Envelope bounds from Coulomb and oscillator tangents

(a) A particle in two dimensions has H = −∇² + V with V = 4√r + ln r (ħ²/2m = 1). E(n, ℓ) is the level with n radial nodes and angular momentum ℓ. Enclose E(0, 8), E(1, 5) and E(2, 1).
(b) As in (a), with V = 4√r + 4 ln r.
(c) As in (a), with V = 4√r + 8 ln r.

Bounds are rounded outwards (lower ones down, upper ones up). Percentage gaps come from the rounded numbers as printed.

(a) Here V′ = 2/√r + 1/r, and
  (r²V′)′ = 3√r + 1 ≥ 0
  (V′/r)′ = −3/r^(5/2) − 2/r³ ≤ 0
So V is convex in −1/r and concave in r². It lies above each tangent A − Z/r, with levels A − Z²/(2n + 2ℓ + 1)², and below each tangent B + ω²r², with levels B + ω(4n + 2ℓ + 2).

E(0, 8). The best Coulomb contact solves r³V′ = 289/2, near r = 5.11. At r = 81/16, Z = r²V′ = 891/32 and A = V + rV′ = 29/2 + ln(81/16), so E ≥ 29/2 + ln(81/16) − (891/544)² > 13.43. For the oscillator r³V′ = 162 near 5.36. At r = 49/9, ω² = V′/(2r) = 459/4802 and B = V − rV′/2 = 13/2 + ln(49/9), so E ≤ 13/2 + ln(49/9) + 18√(459/4802) < 13.76.

E(1, 5). The best Coulomb contact solves r³V′ = 169/2, near r = 4.09. At r = 4, Z = r²V′ = 20 and A = V + rV′ = 13 + ln 4, so E ≥ 13 + ln 4 − (20/13)² = 1797/169 + ln 4 > 12.01. For the oscillator r³V′ = 128 near 4.86. At r = 81/16, ω² = V′/(2r) = 704/6561 and B = V − rV′/2 = 25/4 + ln(81/16), so E ≤ 25/4 + ln(81/16) + 16√(704/6561) < 13.12.

E(2, 1). The best Coulomb contact solves r³V′ = 49/2, near r = 2.44. At r = 9/4, Z = r²V′ = 9 and A = V + rV′ = 10 + ln(9/4), so E ≥ 10 + ln(9/4) − (9/7)² = 409/49 + ln(9/4) > 9.15. For the oscillator r³V′ = 72 near 3.83. At r = 4, ω² = V′/(2r) = 5/32 and B = V − rV′/2 = 11/2 + ln 4, so E ≤ 11/2 + ln 4 + 12√(5/32) < 11.63.

The bounds, and their gap as a share of the state's kinetic energy, are
level | lower | upper | numerical (uncertified) | kinetic energy (uncertified) | gap
E(0, 8) | 13.43 | 13.76 | 13.619 | 2.79 | 12%
E(1, 5) | 12.01 | 13.12 | 12.661 | 2.64 | 42%
E(2, 1) | 9.15 | 11.63 | 10.781 | 2.33 | 106%

(b) Here V′ = 2/√r + 4/r, and
  (r²V′)′ = 3√r + 4 ≥ 0
  (V′/r)′ = −3/r^(5/2) − 8/r³ ≤ 0
So V is convex in −1/r and concave in r².

E(0, 8). The best Coulomb contact solves r³V′ = 289/2, near r = 4.22. At r = 625/144, Z = r²V′ = 30625/864 and A = V + rV′ = 33/2 + 4 ln(625/144), so E ≥ 33/2 + 4 ln(625/144) − (30625/14688)² > 18.02. For the oscillator r³V′ = 162 near 4.44. At r = 169/36, ω² = V′/(2r) = 5400/28561 and B = V − rV′/2 = 9/2 + 4 ln(169/36), so E ≤ 9/2 + 4 ln(169/36) + 18√(5400/28561) < 18.52.

E(1, 5). The best Coulomb contact solves r³V′ = 169/2, near r = 3.32. At r = 81/25, Z = r²V′ = 3078/125 and A = V + rV′ = 74/5 + 4 ln(81/25), so E ≥ 74/5 + 4 ln(81/25) − (3078/1625)² > 15.91. For the oscillator r³V′ = 128 near 4.00. At r = 4, ω² = V′/(2r) = 1/4 and B = V − rV′/2 = 4 + 4 ln 4, so E ≤ 4 + 4 ln 4 + 16√(1/4) = 12 + 4 ln 4 < 17.55.

E(2, 1). The best Coulomb contact solves r³V′ = 49/2, near r = 1.90. At r = 16/9, Z = r²V′ = 320/27 and A = V + rV′ = 12 + 4 ln(16/9), so E ≥ 12 + 4 ln(16/9) − (320/189)² > 11.43. For the oscillator r³V′ = 72 near 3.09. At r = 25/9, ω² = V′/(2r) = 297/625 and B = V − rV′/2 = 3 + 4 ln(25/9), so E ≤ 3 + 4 ln(25/9) + 12√(297/625) < 15.36.

The bounds, and their gap as a share of the state's kinetic energy, are
level | lower | upper | numerical (uncertified) | kinetic energy (uncertified) | gap
E(0, 8) | 18.02 | 18.52 | 18.272 | 4.09 | 12%
E(1, 5) | 15.91 | 17.55 | 16.793 | 3.93 | 42%
E(2, 1) | 11.43 | 15.36 | 13.797 | 3.64 | 108%

(c) Here V′ = 2/√r + 8/r, and
  (r²V′)′ = 3√r + 8 ≥ 0
  (V′/r)′ = −3/r^(5/2) − 16/r³ ≤ 0
So V is convex in −1/r and concave in r².

E(0, 8). The best Coulomb contact solves r³V′ = 289/2, near r = 3.51. At r = 225/64, Z = r²V′ = 10575/256 and A = V + rV′ = 77/4 + 8 ln(225/64), so E ≥ 77/4 + 8 ln(225/64) − (10575/4352)² > 23.40. For the oscillator r³V′ = 162 near 3.70. At r = 225/64, ω² = V′/(2r) = 24064/50625 and B = V − rV′/2 = 13/8 + 8 ln(225/64), so E ≤ 13/8 + 8 ln(225/64) + 18√(24064/50625) < 24.10.

E(1, 5). The best Coulomb contact solves r³V′ = 169/2, near r = 2.73. At r = 25/9, Z = r²V′ = 850/27 and A = V + rV′ = 18 + 8 ln(25/9), so E ≥ 18 + 8 ln(25/9) − (850/351)² > 20.30. For the oscillator r³V′ = 128 near 3.32. At r = 49/16, ω² = V′/(2r) = 1472/2401 and B = V − rV′/2 = 5/4 + 8 ln(49/16), so E ≤ 5/4 + 8 ln(49/16) + 16√(1472/2401) < 22.74.

E(2, 1). The best Coulomb contact solves r³V′ = 49/2, near r = 1.53. At r = 25/16, Z = r²V′ = 525/32 and A = V + rV′ = 31/2 + 8 ln(25/16), so E ≥ 31/2 + 8 ln(25/16) − (75/32)² > 13.57. For the oscillator r³V′ = 72 near 2.54. At r = 9/4, ω² = V′/(2r) = 88/81 and B = V − rV′/2 = 1/2 + 8 ln(9/4), so E ≤ 1/2 + 8 ln(9/4) + 12√(88/81) < 19.50.

The bounds, and their gap as a share of the state's kinetic energy, are
level | lower | upper | numerical (uncertified) | kinetic energy (uncertified) | gap
E(0, 8) | 23.40 | 24.10 | 23.726 | 5.90 | 12%
E(1, 5) | 20.30 | 22.74 | 21.521 | 5.76 | 42%
E(2, 1) | 13.57 | 19.50 | 16.969 | 5.48 | 108%